Bounds on the width of the lowest band of a planar rotor in the potential 3 cos 3φ + 12 cos 4φ

A planar rotor has H = (n − g)² + V in units of its rotational constant, with V = 3 cos 3φ + 12 cos 4φ and n = −i d/dφ on functions of period 2π. A flux of g quanta threads its ring. Bound the width of the lowest band, Δ, which is the ground energy at g = ½ minus that at g = 0.

Bounds, including derived ones, are rounded outwards (lower ones down, upper ones up). The relative width of Δ's interval comes from the printed numbers.

Gauging g away makes ψ periodic at g = 0 and antiperiodic at g = ½. Let E₀ be the lowest periodic level, and E₊ and E₋ the lowest even and odd antiperiodic ones, so that Δ = min(E₊, E₋) − E₀. In z = cos φ, V = 96z⁴ + 12z³ − 96z² − 9z + 12. Each of these states has the sign of a known function G, so μₜ = ∫zᵗ Gψ dφ are moments of a positive measure (Handy and Bessis). Write (H − E)Gh = GR, with primes for d/dz. Then ∫GRψ = 0 for h = zᵗ is their recursion, and their Hankel minors are nonnegative.
For E₀, with G = 1 and μ₀ = 1:
  R = (z² − 1)h″ + zh′ + (96z⁴ + 12z³ − 96z² − 9z + 12 − E)h
  96μₜ₊₄ + 12μₜ₊₃ − 96μₜ₊₂ − 9μₜ₊₁ + [(t² + 12) − E]μₜ − t(t − 1)μₜ₋₂ = 0
  μ₄ = (−12 + E + 9μ₁ + 96μ₂ − 12μ₃)/96
  μ₅ = (12 − E − 113μ₁ + 8Eμ₁ − 24μ₂ + 780μ₃)/768
  μ₆ = (−652 + 65E + 689μ₁ − 8Eμ₁ + 5144μ₂ + 64Eμ₂ − 972μ₃)/6144
  μ₂μ₄ − μ₃² = (−12μ₂ + Eμ₂ + 9μ₁μ₂ + 96μ₂² − 12μ₂μ₃ − 96μ₃²)/96 ≥ 0
For E₊, with G = cos(φ/2) and μ₀ = 1:
  R = (z² − 1)h″ + (2z − 1)h′ + (96z⁴ + 12z³ − 96z² − 9z + 12.25 − E)h
  96μₜ₊₄ + 12μₜ₊₃ − 96μₜ₊₂ − 9μₜ₊₁ + [0.25(4t² + 4t + 49) − E]μₜ − tμₜ₋₁ − t(t − 1)μₜ₋₂ = 0
  μ₄ = (−49 + 4E + 36μ₁ + 384μ₂ − 48μ₃)/384
  μ₅ = (81 − 4E − 492μ₁ + 32Eμ₁ − 96μ₂ + 3120μ₃)/3072
  μ₆ = (−2705 + 260E + 3308μ₁ − 32Eμ₁ + 20000μ₂ + 256Eμ₂ − 3888μ₃)/24576
  μ₂μ₄ − μ₃² = (−49μ₂ + 4Eμ₂ + 36μ₁μ₂ + 384μ₂² − 48μ₂μ₃ − 384μ₃²)/384 ≥ 0
For E₋, with G = sin(φ/2) and μ₀ = 1:
  R = (z² − 1)h″ + (2z + 1)h′ + (96z⁴ + 12z³ − 96z² − 9z + 12.25 − E)h
  96μₜ₊₄ + 12μₜ₊₃ − 96μₜ₊₂ − 9μₜ₊₁ + [0.25(4t² + 4t + 49) − E]μₜ + tμₜ₋₁ − t(t − 1)μₜ₋₂ = 0
  μ₄ = (−49 + 4E + 36μ₁ + 384μ₂ − 48μ₃)/384
  μ₅ = (17 − 4E − 492μ₁ + 32Eμ₁ − 96μ₂ + 3120μ₃)/3072
  μ₆ = (−2641 + 260E + 2284μ₁ − 32Eμ₁ + 20000μ₂ + 256Eμ₂ − 3888μ₃)/24576
  μ₂μ₄ − μ₃² = (−49μ₂ + 4Eμ₂ + 36μ₁μ₂ + 384μ₂² − 48μ₂μ₃ − 384μ₃²)/384 ≥ 0

An h with R > 0 contradicts this, and so excludes E. For G = 1 and E = −3.7,
  h = −z⁸ − 3z⁷ + 1.5z⁶ + 7.6z⁵ − 0.2z⁴ − 4.14z³ − 0.28z² − 0.717z + 0.056
  h′ = −8z⁷ − 21z⁶ + 9z⁵ + 38z⁴ − 0.8z³ − 12.42z² − 0.56z − 0.717
  h″ = −56z⁶ − 126z⁵ + 45z⁴ + 152z³ − 2.4z² − 24.84z − 0.56
  R = −96z¹² − 300z¹¹ + 204z¹⁰ + 1044.6z⁹ − 124.7z⁸ − 1337.04z⁷ + 7.79z⁶ + 762.368z⁵ + 9.572z⁴ − 182.234z³ − 2.039z² + 12.3621z + 1.4392
R is positive for −1 < z < 1, with minimum 0.0040 at z ≈ −0.778. Here h changes sign at z ≈ 0.0737. Kept only where h < 0, so that hR < 0, the test function is a trial state of energy below E, so E₀ < −3.7.
For G = cos(φ/2) and E = −5.7,
  h = z⁸ + 3z⁷ − 4z⁶ − 3.7z⁵ + 2.4z⁴ − 0.2z³ + 1.4z² + 0.026z + 0.199
  h′ = 8z⁷ + 21z⁶ − 24z⁵ − 18.5z⁴ + 9.6z³ − 0.6z² + 2.8z + 0.026
  h″ = 56z⁶ + 126z⁵ − 120z⁴ − 74z³ + 28.8z² − 1.2z + 2.8
  R = 96z¹² + 300z¹¹ − 444z¹⁰ − 700.2z⁹ + 632.95z⁸ + 614.65z⁷ − 381.9z⁶ − 262.519z⁵ + 116.396z⁴ + 45.702z³ − 14.008z² − 2.8723z + 0.74605
R is positive for −1 < z < 1, with minimum 0.0035 at z ≈ 0.678. As h > 0 too, the local energy E + R/h exceeds E, and E₊ > −5.7 (Barta).
The table has the best bounds found as more moments are used, each with an exactly checked h. Diagonalization guides the search for E.

moments up to | E₀ | E₊ | E₋ | Δ | seconds
z⁴ | [−14.24, 15.04] | [−13.99, 15.32] | [−14.02, 15.26] | ≤ 29.5 | 0.2
z⁶ | [−13.87, 10.33] | [−13.34, 12.77] | [−10.20, 10.12] | ≤ 24.0 | 0.2
z⁸ | [−8.33, 0.05] | [−8.29, 0.83] | [−7.90, 0.54] | ≤ 8.87 | 0.2
z¹⁰ | [−7.82, 0.05] | [−7.40, 0.71] | [−6.71, −3.38] | ≤ 4.44 | 0.2
z¹² | [−5.60, −4.11] | [−5.57, −4.63] | [−5.59, −3.52] | ≤ 0.97 | 0.2
z¹⁶ | [−5.176, −5.121] | [−5.172, −5.124] | [−4.971, −4.86] | ≤ 0.052 | 0.3
z²⁰ | [−5.1496, −5.1479] | [−5.1487, −5.1471] | [−4.9255, −4.9222] | ≤ 0.0025 | 0.4
z²⁴ | [−5.148734, −5.148704] | [−5.147923, −5.147894] | [−4.923781, −4.923721] | [0.000781, 0.000840] | 0.6
z²⁸ | [−5.14871912, −5.14871875] | [−5.14790897, −5.14790857] | [−4.92375265, −4.92375188] | [0.00080978, 0.00081055] | 0.8

The last interval for Δ has a width of 9.5×10⁻⁴ times its midpoint. At g = ½ the ground state is even about φ = 0 in this gauge, and the first excitation energy lies in [0.22415592, 0.22415709].

The same method gives Δ as the moment of inertia is scaled, with V and the unit of energy kept. The factor 3 was not tried, as diagonalization gives too small a Δ there.

factor | Δ
0.5 | [0.0696932, 0.0696978]
1 | [0.00080978, 0.00081055]
2 | [0.00000077224, 0.00000077244]